Contact forces on a line: energy bounds for AAB, ABB and AABB with masses 3 : 1

Particles on a continuous line, at zero total momentum, have H = Σpᵢ²/2mᵢ − Σgᵢⱼ δ(xᵢ − xⱼ), with ħ = 1, masses m_A = 3 and m_B = 1, and couplings g_AA = 1, g_AB = 1 and g_BB = 1. Like particles are bosons. Bound the bottom E of the spectrum of AAB, ABB and AABB, and test its stability.

Bounds given as decimals are rounded outwards (lower ones down, upper ones up), and decimal values of ε down. Percentages come from the printed numbers.

Pairs. If the kinetic energy is shared out as Σaᵢⱼpᵢⱼ², with pᵢⱼ conjugate to xᵢ − xⱼ, each attractive pair contributes at least −g²/4a. With μ the reduced mass, the naive a = 1/[2μ(N − 1)], for N particles, drops the pairs' overall motion, and Hall and Post's a = (mᵢ + mⱼ)/(2μΣm) does not. Their optimized version also mixes spectators' momenta into each pᵢⱼ (particles are numbered alphabetically). Percentages are gaps to the best upper bound, relative to its size.
For AAB, the attractive pairs AA and AB get a = (1/6, 1/3) and E ≥ −3/2 + 2 × (−3/4) = −3 (52%), or a = (2/7, 8/21) and E ≥ −7/8 + 2 × (−21/32) = −35/16 (11%). Optimizing gained nothing, once the mixing was rounded to simple fractions.
For ABB, the attractive pairs AB and BB get a = (1/3, 1/2) and E ≥ 2 × (−3/4) − 1/2 = −2 (50%), or a = (8/15, 2/5) and E ≥ 2 × (−15/32) − 5/8 = −25/16 (17%). With p₁₂ = (p₁ − p₂)/2 + (2/11)p₃ and p₂₃ = (p₂ − p₃)/2, the shares can be a = (0.4795, 0.5541), rounded down, and E ≥ −1.494 (12%).
For AABB, the attractive pairs AA, AB and BB get a = (1/9, 2/9, 1/3) and E ≥ −9/4 + 4 × (−9/8) − 3/4 = −15/2 (83%), or a = (1/4, 1/3, 1/4) and E ≥ −1 + 4 × (−3/4) − 1 = −5 (22%). With p₁₂ = (p₁ − p₂)/2, p₁₃ = (p₁ − p₃)/2 + (9/40)p₂ + (1/5)p₄ and p₃₄ = (p₃ − p₄)/2, the shares can be a = (0.23735, 0.31727, 0.37814), rounded down, and E ≥ −4.867 (18%).

Orderings. Cut space into the orderings of the particles, and split each contact's g into shares y and y′ for the two orderings that meet there. In one ordering, give the particles numbers u that step up by y from left to right. Completing the squares |∂ᵢΨ + 2mᵢuᵢΨ|², with Σmu shifted to 0, absorbs those shares and leaves the energy ε = −2[Σmu² − (Σmu)²/Σm], so E ≥ min ε. One choice is y = g/2. Another is Barta's, 2mᵢuᵢ = −∂ᵢ ln ψ for ψ = exp(−Σκᵢⱼ|xᵢ − xⱼ|) with κ = μg, and then ε is ψ's local energy. Mirror images are counted together.
For AAB, κ = 3/2 (AA) and 3/4 (AB).
ordering | ε for y = g/2 | 2mu from ψ | its ε
AAB | −12/7 | −9/4, 3/4, 3/2 | −33/16
ABA | −3 | −9/4, 0, 9/4 | −27/16
Halving is limited by ABA, where u = (0, 1/2, 1) and E ≥ −2[13/4 − (7/2)²/7] = −3 (52%). Barta's choice is limited by AAB, and gives E ≥ −33/16 (4.7%).
For ABB, κ = 3/4 (AB) and 1/2 (BB).
ordering | ε for y = g/2 | 2mu from ψ | its ε
ABB | −8/5 | −3/2, 1/4, 5/4 | −19/16
BAB | −1 | −5/4, 0, 5/4 | −25/16
Halving is limited by ABB, where u = (0, 1/2, 1) and E ≥ −2[5/4 − (3/2)²/5] = −8/5 (20%). Barta's choice is limited by BAB, and gives E ≥ −25/16 (17%).
For AABB, κ = 3/2 (AA), 3/4 (AB) and 1/2 (BB).
ordering | ε for y = g/2 | 2mu from ψ | its ε
AABB | −4 | −3, 0, 1, 2 | −4
ABAB | −19/4 | −3, −1/2, 3/2, 2 | −4
ABBA | −7 | −3, −1/2, 1/2, 3 | −13/4
BAAB | −3 | −2, −3/2, 3/2, 2 | −19/4
Halving is limited by ABBA, where u = (0, 1/2, 1, 3/2) and E ≥ −2[8 − 6²/8] = −7 (70%). Barta's choice is limited by BAAB, and gives E ≥ −19/4 (16%).

Best shares. Maximizing min ε, with y + y′ ≥ g at each contact, is a convex problem, whose solution is rounded here. The last column compares its multipliers with the orderings' probabilities in the best one-term trial state shown below, each rounded so that they add up to 1. For AAB:
ordering | y | ε | probability
AAB | 0.5, 0.595 | −1.975 | 0.771 / 0.754
ABA | 0.405, 0.405 | −1.969 | 0.229 / 0.246
So E ≥ −1.975, and with six decimals in y, E ≥ −1.9728 (0.11%, 0.05 s).
For ABB:
ordering | y | ε | probability
ABB | 0.422, 0.5 | −1.334 | 0.589 / 0.625
BAB | 0.578, 0.578 | −1.337 | 0.411 / 0.375
So E ≥ −1.337, and with six decimals in y, E ≥ −1.3349 (0.27%, 0.01 s).
For AABB:
ordering | y | ε | probability
AABB | 0.5, 0.519, 0.5 | −4.116 | 0.353 / 0.355
ABAB | 0.333, 0.481, 0.683 | −4.117 | 0.300 / 0.304
ABBA | 0.317, 0.5, 0.317 | −4.108 | 0.085 / 0.093
BAAB | 0.667, 0.5, 0.667 | −4.114 | 0.262 / 0.248
So E ≥ −4.117, and with six decimals in y, E ≥ −4.1147 (0.18%, 0.02 s).

Upper bounds. The state exp(−Σ c × gap between neighbours) is continuous if each rate c depends only on the two groups that the gap separates, and an ordering then has weight Π1/c, as does its mirror image.
For AAB, ψ has c = 9/4 (A|AB) and 3/2 (B|AA), and the weighted mean of its ε gives E ≤ −63/32. Rates (2.3, 1.5) give −1.9694, and a sum of six such terms gives −1.9707 (0.08 s).
For ABB, ψ has c = 3/2 (A|BB) and 5/4 (B|AB), and the weighted mean of its ε gives E ≤ −85/64. A sum of six such terms gives −1.3313 (0.07 s).
For AABB, ψ has c = 3 (A|ABB), 2 (B|AAB), 3 (AA|BB) and 7/2 (AB|AB), and the weighted mean of its ε gives E ≤ −213/52. Rates (3.1, 1.9, 3, 3.5) give −4.1028, and a sum of six such terms gives −4.1073 (2.0 s).

Result. The same method bounds the fragments, whose energies are the break-up thresholds. For AAB, −1.9728 ≤ E ≤ −1.9707. The thresholds obey E(AA) ≥ −3/4 and E(AB) ≥ −3/8, so AAB is stable by at least 1.2. For ABB, −1.3349 ≤ E ≤ −1.3313. The thresholds obey E(AB) ≥ −3/8 and E(BB) ≥ −1/4, so ABB is stable by at least 0.95. For AABB, −4.1147 ≤ E ≤ −4.1073. The thresholds obey E(AAB) ≥ −1.9728, E(ABB) ≥ −1.3349, E(BB) + E(AA) ≥ −1.0000 and E(AB) + E(AB) ≥ −0.7500, so AABB is stable by at least 2.1.